A Coulomb centre in an anisotropic trap

A particle in three dimensions has H = p₁² + p₂² + p₃² − 1/r + 4x² + y²/4 + z²/4, with ħ = 1 and momenta p₁, p₂, p₃ along x, y, z. Enclose its lowest energy E₀.

Bounds are rounded outwards (lower ones down, upper ones up). Gaps and percentages come from the rounded numbers as printed.

Split the coefficient of pᵢ² as sᵢ² + tᵢ². Expanding Σ‖(sᵢ∂ᵢ + κxᵢ/r)ψ‖² ≥ 0 gives Σsᵢ²pᵢ² ≥ (κ/r)Σsᵢ(1 − xᵢ²/r²) − κ², and the last sum is at least that of the two smallest sᵢ, so κ can be set to cancel the Coulomb term. The rest of each kinetic term goes to the trap, as t²p² + w²x² ≥ tw.

All of the kinetic energy: s = (1, 1, 1) needs κ = 1/(1 + 1) = 1/2, so E₀ ≥ −1/4 = −0.25.

One share for all axes: s = (3/5, 3/5, 3/5) leaves t = (4/5, 4/5, 4/5), and needs κ = 1/(3/5 + 3/5) = 5/6, so E₀ ≥ −25/36 + 8/5 + 2/5 + 2/5 = 307/180 > 1.70.

A share for each axis: s = (5/13, 4/5, 4/5) leaves t = (12/13, 3/5, 3/5), and needs κ = 1/(5/13 + 4/5) = 65/77, so E₀ ≥ −4225/5929 + 24/13 + 3/10 + 3/10 > 1.73.

A radial state sees the averages over the axes, (−∇² + V) with V = 3r²/2 − 1/r; call the bracket's lowest level ε. The state ψ = e^(−a²r²/2) has ⟨rⁿ⁺²⟩/⟨rⁿ⟩ = (n + 3)/(2a²) and ⟨r⟩ = 2/(√π·a), and kinetic energy 3a²/2. So ⟨−∇² + V⟩ = 3a²/2 + 9/(4a²) − 2a/√π, which has a minimum near a = 1.21, and a = 5/4 gives ε ≤ 75/32 + 36/25 − 5/(2√π) < 2.38. Hence E₀ ≤ ε ≤ 3027/800 − 5/(2√π) < 2.38.

So 1.73 ≤ E₀ ≤ 2.38, a gap of 35% of the kinetic energy (1.87). Numerically (uncertified) E₀ ≈ 1.917. On the same scale the lower bounds −0.25, 1.70 and 1.73 miss it by 116%, 12% and 10%, and the upper by 25%.